Bound states of a network with four attractive vertices and four leads

The wires are AB, AD, BC, BE, CD, EF, EH, HI, JK of length 2; FG, IJ of length 3. Half-infinite leads start at B, D and F (two of them). A continuous ψ has the energy ∫ψ′² + Σαψ(vertex)², with α = −2 at C and J; α = −1 at A and H; α = 0 at B, D, E and F; α = 1 at G, I and K. Count the levels λ = −κ² below the continuum, and bound them.

Bounds on λ and κ are rounded outwards (lower ones down, upper ones up), and for the supersolution κ coth κℓ is rounded down and κ/sinh κℓ up. Percentages and factors come from the printed bounds, and are rounded up.

For given vertex values, named after the vertices, the least energy is approached with ψ linear on the wires and nearly constant on the leads:

3B²/2 − C² + D² + 3E²/2 + 5F²/6 + 4G²/3 + 11I²/6 − 7J²/6 + 3K²/2 − AB − AD − BC − BE − CD − EF − EH − 2FG/3 − HI − 2IJ/3 − JK
= (4/3)(G − F/4)² + (3/4)(F − 2E/3)² + (3/2)(K − J/3)² − (4/3)(J + I/4)² + (23/12)(I − 6H/23)² − (3/23)(H + 23E/6)² + (37/12)(E − 6B/37)² + (105/74)(B − 37A/105 − 37C/105)² − (37/210)(A + C + 105D/37)² − C² + (179/74)D².

With four negative squares, there are exactly four negative levels.

Cutting every wire at its midpoint lowers all levels, and forcing ψ = 0 at a vertex's neighbours raises the lowest. Either way, each attractive vertex is left at the centre of a star, whose κ solves one equation.

vertex | cut star | pinned star
A, H | κ[2 tanh(κ)] = 1, κ ≤ 0.772 | unbound: Σ1/ℓ = 1 ≥ 1
C | κ[2 tanh(κ)] = 2, κ ≤ 1.2 | κ[2 coth(2κ)] = 2, κ ≥ 0.957
J | κ[tanh(κ) + tanh(3κ/2)] = 2, κ ≤ 1.142 | κ[coth(2κ) + coth(3κ)] = 2, κ ≥ 0.977

So −1.44 ≤ λ₁ ≤ −0.954.

For given vertex values, the least energy plus κ²∫ψ² is a quadratic form. Its matrix Q has the diagonal α + κ×(leads) + Σκ coth κℓ and the off-diagonals −κ/sinh κℓ. At κ = 1.01, (κ coth κℓ, κ/sinh κℓ) is (1.046, 0.273) for ℓ = 2; (1.014, 0.098) for ℓ = 3. Rounded down and applied to (1, 1, 6, 1, 1, 1, 1, 1, 1, 20, 3), Q gives

A: 1.092×1 − 0.273×(1 + 1) = 0.546
B: 4.148×1 − 0.273×(1 + 6 + 1) = 1.964
C: 0.092×6 − 0.273×(1 + 1) = 0.006
D: 3.102×1 − 0.273×(1 + 6) = 1.191
E: 3.138×1 − 0.273×(1 + 1 + 1) = 2.319
F: 4.080×1 − 0.273×1 − 0.098×1 = 3.709
G: 2.014×1 − 0.098×1 = 1.916
H: 1.092×1 − 0.273×(1 + 1) = 0.546
I: 3.060×1 − 0.273×1 − 0.098×20 = 0.827
J: 0.060×20 − 0.098×1 − 0.273×3 = 0.283
K: 2.046×3 − 0.273×20 = 0.678

Such a positive vector with no negative row (a supersolution) makes Q positive semidefinite, so λ₁ ≥ −1.0201. In general Q has one negative pivot for each level below −κ². Take the pivots from A to K.

At κ = 1 they are 1.07, 4.04, 0.056, 1.59, 3.08, 4.02, 2.00, 1.05, 2.97, 0.039, 0.085, and at 0.999 the negative one is K's −0.020, so −1.0000 ≤ λ₁ ≤ −0.9980.
At κ = 0.985 they are 1.05, 3.98, 0.028, 0.091, 2.59, 3.95, 1.99, 1.02, 2.94, 0.011, −5.23, and at 0.984 the negative ones are D's −0.12 and K's −6.8, so −0.9703 ≤ λ₂ ≤ −0.9682.
At κ = 0.416 they are 0.221, 1.34, −0.928, 0.727, 1.66, 1.81, 1.45, 0.093, −0.055, 0.323, 0.992, and at 0.415 the negative ones are C's −0.93, I's −0.095 and J's −0.19, so −0.17306 ≤ λ₃ ≤ −0.17222.
At κ = 0.371 they are 0.177, 0.958, −1.04, −0.083, 3.06, 1.72, 1.42, 0.106, 0.083, −1.86, 1.70, and at 0.37 the negative ones are C's −1.0, D's −0.11, I's −0.12 and J's −0.31, so −0.13765 ≤ λ₄ ≤ −0.13690.

Against those upper bounds, κ² of the deepest cut stars overstates the binding energies by at most 45%, 35%, a factor of 3.5 and a factor of 4.4, and the supersolution, with κ set just above the numerical ground state's, overstates the first by at most 2.3%.